Boundary terms in a cluster bound for the extended Hubbard model on a chain with triangles and three sites per cell at n = 3/2

Spin-½ electrons move on an infinite one-dimensional lattice with sites A, B and C in each cell. Each cell's bonds, with the far end's cell offset in brackets, are of five types:
  α: A–B
  β: A–C
  γ: B–C
  δ: C–B(1)
  ζ: C–C(1)
Coordination numbers are 2 for A, 3 for B, and 5 for C.

  H = Σ_bonds [−t T_ij + V n_i n_j] + Σ_sites U d_i,

with T_ij = Σ_σ (c†_iσ c_jσ + h.c.), n_i = n_i↑ + n_i↓ and d_i = n_i↑ n_i↓. Here t = 1, V = 2 and U = 2. There are n = 3/2 electrons per site, or 9/2 per cell, and e is the ground-state energy per site.

Take the clusters I = A0 B0 C0 B1 and II = A0 C0 B1 C1, with sites numbered 1 to 4 in that order. Sites are named by position, so B1 is site B of cell 1. Which equalities between the means of equivalent operators raise their lower bound on e most, starting from equal weights?

Bounds are rounded outwards (lower ones down, upper ones up). Gaps and percentages come from the printed numbers.

Averaging a ground state over the lattice's symmetries keeps its energy and gives equivalent terms equal means. So if a cluster operator h has the same total coefficient, for each type of term, as one cell of H − μ Σ n_i, then 3e − 4.5μ = ⟨h⟩, which is at least the lowest level λ of h over all sectors of particle number and Sᶻ. Each bound has its own best μ, and a cluster's means refer to a mixture of the lowest states of h with the right density. Cluster I has the bonds α 12, β 13, γ 23, δ 34. Cluster II has the bonds β 12, γ 34, δ 23, ζ 24. Equal weights on all their symmetric copies give
  h on I = −T_12 − 0.5(T_13 + T_23 + T_34) + d_1 + (2/3)(d_2 + d_3 + d_4) + 2 n_1 n_2 + (n_1 n_3 + n_2 n_3 + n_3 n_4) − μ[0.5 n_1 + (1/3)(n_2 + n_3 + n_4)],
  h on II = −0.5(T_12 + T_23 + T_34) − T_24 + d_1 + (2/3)(d_2 + d_3 + d_4) + (n_1 n_2 + n_2 n_3 + n_3 n_4) + 2 n_2 n_4 − μ[0.5 n_1 + (1/3)(n_2 + n_3 + n_4)],
and, adding the two λ, e ≥ 4.2008 at μ ≈ 14.26. The largest sector has 36 states. Some of the means that should agree are (uncertified)
  d_1 in I 0.913, d_1 in II 0.994;
  d_2 in I 0.121, d_4 in I 0.975, d_3 in II 0.989;
  d_3 in I 0.272, d_2 in II 0.012, d_4 in II 0.862;
  T_13 in I −0.127, T_12 in II 0.215;
  n_1 n_3 in I 1.893, n_1 n_2 in II 0.324;
  T_23 in I 1.490, T_34 in II −0.081;
  n_2 n_3 in I 0.300, n_3 n_4 in II 3.682;
  T_34 in I 0.306, T_23 in II 0.287;
  n_3 n_4 in I 1.934, n_2 n_3 in II 0.319;
  n_1 in I 1.912, n_1 in II 1.994;
  n_2 in I 0.673, n_4 in I 1.975, n_3 in II 1.989;
  n_3 in I 0.986, n_2 in II 0.166, n_4 in II 1.852.

Upper bounds come from trial states. Uncorrelated sites, filled at random so as to minimize just the on-site terms, have energy 8.5. A Hartree–Fock state in a quadrupled cell (local spins up to 0.26, hardly any net spin, densities that differ by up to 0.33 on equivalent sites) gives e ≤ 5.6458. Matrix-product states of bond dimension 16, 40 and 100 give e ≤ 5.6306, 5.6267 and 5.6260. A gap is the distance from a lower bound to 5.6260, relative to the energy 8.5 − 5.6260 = 2.8740 gained over the uncorrelated sites.

If operators F and G are equivalent in the lattice, a multiple of F − G may be added to h, and the best one forces ⟨F⟩ = ⟨G⟩. We write X_ij = Σ_σ (c†_iσ c_jσ + h.c.) n_i,−σ and Y_ij = Σ_σ (c†_iσ c_jσ + h.c.)(n_i,−σ − n_j,−σ)². For the five types of operator whose means disagree most, among simple ones on up to three orbitals, imposing just the most violated relation gives
  n_3 n_4 in II − n_2 n_3 in I, with mean 3.382: e ≥ 5.0137;
  n_1 n_3 n_4 in I − n_1 n_2 n_3 in II, with mean 3.087: e ≥ 4.2773;
  n_4 d_3 in II − n_3 d_2 in I, with mean 1.817: e ≥ 4.9049;
  n_3 d_4 in II − n_2 d_3 in I, with mean 1.693: e ≥ 4.8152;
  n_4 in II − n_2 in II, with mean 1.686: e ≥ 4.6011.
Each step below makes such trials and keeps the best, reoptimizing all coefficients. An arrow is a translation, and ~ another symmetry.
step | F | G | their sites | ⟨F⟩, ⟨G⟩ before | both after | lower bound | its rise as a share of the starting gap
1 | n_3 n_4 in II | n_2 n_3 in I | B1 C1 → B0 C0 | 3.682, 0.300 | 1.597 | 5.0137 | 57%
2 | n_3 n_4 in I | n_2 n_3 in II | C0 B1 → C0 B1 | 2.794, 1.060 | 2.056 | 5.0485 | 2.4%
3 | n_4 in I | n_2 in I | B1 → B0 | 1.949, 1.184 | 1.823 | 5.2253 | 12%
4 | n_1 n_2 n_3 in II | n_1 n_3 n_4 in I | A0 C0 B1 → A0 C0 B1 | 3.603, 1.875 | 2.234 | 5.2730 | 3.3%
5 | Y_23 in I | Y_34 in II | B0 C0 → B1 C1 | 0.677, 0.233 | 0.363 | 5.2933 | 1.4%
6 | n_1 d_4 in I | n_1 d_3 in II | A0 B1 → A0 B1 | 1.806, 1.308 | 1.608 | 5.3191 | 1.8%
7 | T_34 in I | T_23 in II | C0 B1 → C0 B1 | 0.942, 0.294 | 0.509 | 5.3791 | 4.2%
8 | X_21 in II | X_31 in I | C0 A0 → C0 A0 | 0.197, 0.014 | 0.155 | 5.3921 | 0.9%
9 | n_3 d_1 in II | n_4 d_1 in I | B1 A0 → B1 A0 | 1.800, 1.703 | 1.811 | 5.4025 | 0.7%
10 | n_1 n_3 in I | n_1 n_2 in II | A0 C0 → A0 C0 | 1.345, 1.254 | 1.255 | 5.4117 | 0.6%
11 | X_23 in II | X_34 in I | C0 B1 → C0 B1 | 0.241, 0.029 | 0.214 | 5.4182 | 0.5%
12 | T_23 in I | T_34 in II | B0 C0 → B1 C1 | 0.392, 0.275 | 0.290 | 5.4205 | 0.2%

At step 3 the largest mismatch, 0.956 between Y_23 in I and Y_34 in II, would have gained 0.0359, against 0.1768 for the one kept. Steps 4, 5, 6, 8, 9 and 11 bring in operators that h did not contain. Rounded to three decimals, the final certificate, at μ = 13.344, adds to h
  0.897(n_3 n_4 in II − n_2 n_3 in I) + 0.897(n_3 n_4 in I − n_2 n_3 in II) + 0.613(n_4 in I − n_2 in I) + 0.893(n_1 n_2 n_3 in II − n_1 n_3 n_4 in I) + 0.2(Y_23 in I − Y_34 in II) + 2.535(n_1 d_4 in I − n_1 d_3 in II) + 0.5(T_34 in I − T_23 in II) + 0.231(X_21 in II − X_31 in I) + 2.089(n_3 d_1 in II − n_4 d_1 in I) + 1.03(n_1 n_3 in I − n_1 n_2 in II) + 0.173(X_23 in II − X_34 in I) + 0.126(T_23 in I − T_34 in II).
With 0, 1, 2, … electrons the lowest levels are about 0.00, −7.28, −13.28, −18.79, −19.81, −20.083, −20.084, −20.085, −19.16 on I; 0.00, −6.86, −13.23, −18.85, −23.16, −23.702, −23.702, −19.89, −14.90 on II. The proved minima give e ≥ [−20.0851 − 23.7025 + 13.344 × 4.5]/3 ≥ 5.4201. A separate certificate, not shown, has less rounded coefficients, and its own minima over all particle numbers give 5.4205.

Optimizing the weights of H's terms imposes 16 relations and gives 5.4308. Whole families, with S_i the spin at i, P_ij = c†_i↑ c†_i↓ c_j↓ c_j↑ + h.c., S_ij = ½ c†_i σ c_j + h.c. (σ being the Pauli matrices) and R_kij = c†_k↑ c†_k↓ (c_i↓ c_j↑ + c_j↓ c_i↑) + h.c., add to that:
family | more relations | lower bound | share of that gap closed
+ X_ij | 8 | 5.4365 | 2.9%
+ Y_ij | 4 | 5.4360 | 2.7%
+ S_i·S_j | 4 | 5.4345 | 1.9%
+ d_i d_j | 4 | 5.4318 | 0.5%
+ n_i d_j | 8 | 5.4318 | 0.5%
+ P_ij | 4 | 5.4310 | 0.1%
+ the families on up to two orbitals together | 34 | 5.4370 | 3.2%
+ the families on up to three orbitals together | 53 | 5.4370 | 3.2%
The single families' largest mismatches at the optimized weights are X_43 in II 0.182 against X_32 in I −0.141; Y_23 in I 0.467 against Y_34 in II 0.139; S_3·S_4 in II 0.004 against S_2·S_3 in I −0.046; d_2 d_3 in I 0.064 against d_3 d_4 in II 0.053; n_2 d_3 in I 0.143 against n_3 d_4 in II 0.133; P_23 in I 0.014 against P_34 in II −0.010.
The families d_k T_ij, n_k T_ij, n_k S_i·S_j, S_k·S_ij, R_kij, d_k S_i·S_j, T_ij, n_i n_j and n_k n_i n_j, with 21 relations in all, gain next to nothing alone and have no row. The last row took 0.4 s from a warm start, and the twelve chosen relations reach 99% of its gain over their starting point.

The gap 0.1890 of the best bound splits among the terms of H by the difference of their uncertified means:
term | coefficient per site | mean in the bound | in the best trial state | part of the gap
d_i on A | 2/3 | 0.9698 | 0.9785 | 0.0058
d_i on B | 2/3 | 0.9098 | 0.9358 | 0.0173
d_i on C | 2/3 | 0.0706 | 0.0691 | −0.0010
T_ij on α bonds | −1/3 | −0.0199 | −0.0333 | 0.0045
n_i n_j on α bonds | 2/3 | 3.7604 | 3.8283 | 0.0453
T_ij on β bonds | −1/3 | 0.3802 | 0.3414 | 0.0129
n_i n_j on β bonds | 2/3 | 1.1970 | 1.1425 | −0.0363
T_ij on γ bonds | −1/3 | 0.3236 | 0.3117 | 0.0040
n_i n_j on γ bonds | 2/3 | 1.1545 | 1.1156 | −0.0259
T_ij on δ bonds | −1/3 | 0.4215 | 0.3882 | 0.0111
n_i n_j on δ bonds | 2/3 | 1.1453 | 1.1070 | −0.0255
T_ij on ζ bonds | −1/3 | 1.2036 | 0.8339 | 0.1232
n_i n_j on ζ bonds | 2/3 | 0.1027 | 0.1832 | 0.0537
These approximate parts add up to 0.1891.

Result: 5.4370 ≤ e ≤ 5.6260, a gap of 6.6%. The lower bound comes from adding the families on up to two orbitals together, by a separate certificate that is not shown.